A three-state model of the π population of C4 in silabenzene, bounded by hand

Silabenzene, C₅H₆Si, is the planar ring SiH–CH–CH–CH–CH–CH, numbered 1 to 6 in that order. The ring atoms lie on a circle in the yz plane, with z pointing from its centre to Si1 and numbers increasing from +z towards +y, and outside bonds are radial. Its bonds, and their symmetric copies, are Si1–C2 = 1.77, C2–C3 = 1.40, C3–C4 = 1.40, Si–H = 1.48 and C–H = 1.09 Å. Take the Coulomb Hamiltonian Ĥ of 6 π electrons (44 more are frozen) in 6 orbitals: π₁² π₂² π₃² of Hartree–Fock (RHF) in cc-pVDZ, and the 3 virtual π combinations closest to the STO-3G space. A is the π population of C4, the number of electrons in its atomic orbital. Atomic orbitals are the valence STO-3G functions, projected on the active orbitals and Löwdin-orthogonalized.

Keep only the RHF determinant Φ and the normalized parts π₂ π₃ → π₄ π₅ of ĤΦ and π₃ → π₄ of AΦ. In that order, rounding defines a finite model. With rows separated by semicolons, the energy above Φ's, in 0.01 Eh, is
H = [0, 8, 0; 8, 70, −3; 0, −3, 33],
and A = 1.0984 + 0.01B, with
B = [0, 0, 35; 0, −10, 0; 35, 0, −10].
Enclose ⟨B⟩ in the lowest eigenvector ψ of H, whose eigenvalue is E₀. Bounds are rounded outwards.

The bounds on s² and 2sΔ, and the second proof's energy U, are rounded up before they are used. Widths and the percentage come from the printed numbers.

Without its first row and column, H has Gershgorin discs that start at 70 − 3 = 67 and 33 − 3 = 30. By interlacing, its second eigenvalue is at least β = 30. The discs of B give −45 ≤ B ≤ 35. A trial vector with mean energy U and variance σ² is within an angle of ψ whose sine s obeys s² ≤ σ²/(σ² + (β − U)²). If B has mean b and variance Δ² in it, splitting ψ along and across it gives b − 2sΔ − s²(b + 45) ≤ ⟨B⟩ ≤ b + 2sΔ + s²(35 − b).

Φ itself has U = b = 0, σ² = 8² = 64 and Δ² = 35² = 1225. So s² ≤ 64/(64 + 30²) ≈ 0.0664, 2sΔ ≤ 18.1, and ⟨B⟩ lies in [−22, 21].

First-order perturbation theory gives (1, −8/70, 0/33), and 20 times that rounds to v = (20, −2, 0). Then v·v = 404, Hv = (−16, 20, 6) and Bv = (0, 20, 700), so U = −360/404 ≈ −0.891089, σ² = 692/404 − U² ≈ 0.91883, b = −40/404 ≈ −0.099 and Δ² = 490400/404 − b² ≈ 1214. So s² ≤ 0.91883/(0.91883 + 30.891²) ≈ 0.000962, 2sΔ ≤ 2.17, and ⟨B⟩ lies in [−2.4, 2.2].

Correcting each entry but the first by its residual over H_ii − U gives (20, −2 − 18.2/70.9, −6/33.9), and 5 times that rounds to v = (100, −11, −1). Then v·v = 10122, Hv = (−88, 33, 0) and Bv = (−35, 110, 3510), so U = −9163/10122 ≈ −0.9052559, σ² = 8833/10122 − U² ≈ 0.053165, b = −8220/10122 ≈ −0.812 and Δ² = 12333425/10122 − b² ≈ 1218. So s² ≤ 0.053165/(0.053165 + 30.905²) ≈ 5.57×10⁻⁵, 2sΔ ≤ 0.521, and ⟨B⟩ lies in [−1.4, −0.2].

Correcting each entry but the first by its residual over H_ii − U gives (100, −11 − 23/70.9, −1 + 0.9/33.9), and 5 times that rounds to v = (500, −57, −5). Then v·v = 253274, Hv = (−456, 25, 6) and Bv = (−175, 570, 17550), so U = −229455/253274 ≈ −0.90595561, σ² = 208597/253274 − U² ≈ 0.0028465, b = −207740/253274 ≈ −0.820 and Δ² = 308358025/253274 − b² ≈ 1217. So s² ≤ 0.0028465/(0.0028465 + 30.906²) ≈ 2.99×10⁻⁶, 2sΔ ≤ 0.121, and ⟨B⟩ lies in [−0.95, −0.69].

A second proof needs no gap. If H + λB − L is positive, its mean in ψ gives λ⟨B⟩ ≥ L − E₀ ≥ L − U, with U = −0.90595 from the last v. Each L is just under the lowest eigenvalue of H + λB, found numerically, at the best of 12 round λ of each sign. For λ = 0.001 and L = −0.90686 that matrix is [0.90686, 8, 0.035; 8, 70.89686, −3; 0.035, −3, 33.89686]. Eliminating from the last row up, exactly but shown rounded, leaves [0.906824, 8.003098; 8.003098, 70.631349], and finally 0.906824 − 8.003098²/70.631349 ≈ 9×10⁻⁶. All pivots are positive, so ⟨B⟩ ≥ (−0.90686 + 0.90595)/0.001 = −0.91.

For λ = −0.001 and L = −0.90522 that matrix is [0.90522, 8, −0.035; 8, 70.91522, −3; −0.035, −3, 33.91522]. Eliminating from the last row up, exactly but shown rounded, leaves [0.905184, 7.996904; 7.996904, 70.649852], and finally 0.905184 − 7.996904²/70.649852 ≈ 9×10⁻⁶. All pivots are positive, so ⟨B⟩ ≤ (−0.90522 + 0.90595)/(−0.001) = −0.73.

The second proof's interval is 1.4 times narrower than the first proof's best. Together they put ⟨B⟩ in [−0.91, −0.73], and this model's ⟨A⟩ in [1.0893, 1.0911]. Diagonalization (uncertified) gives E₀ = −0.90600, a second eigenvalue of 32.8 against β = 30, and ⟨B⟩ = −0.820, of whose size the width is 22%. With all ¹A₁ states of these orbitals, ⟨A⟩ would be 1.069; the bounds cover neither the truncation nor the rounding.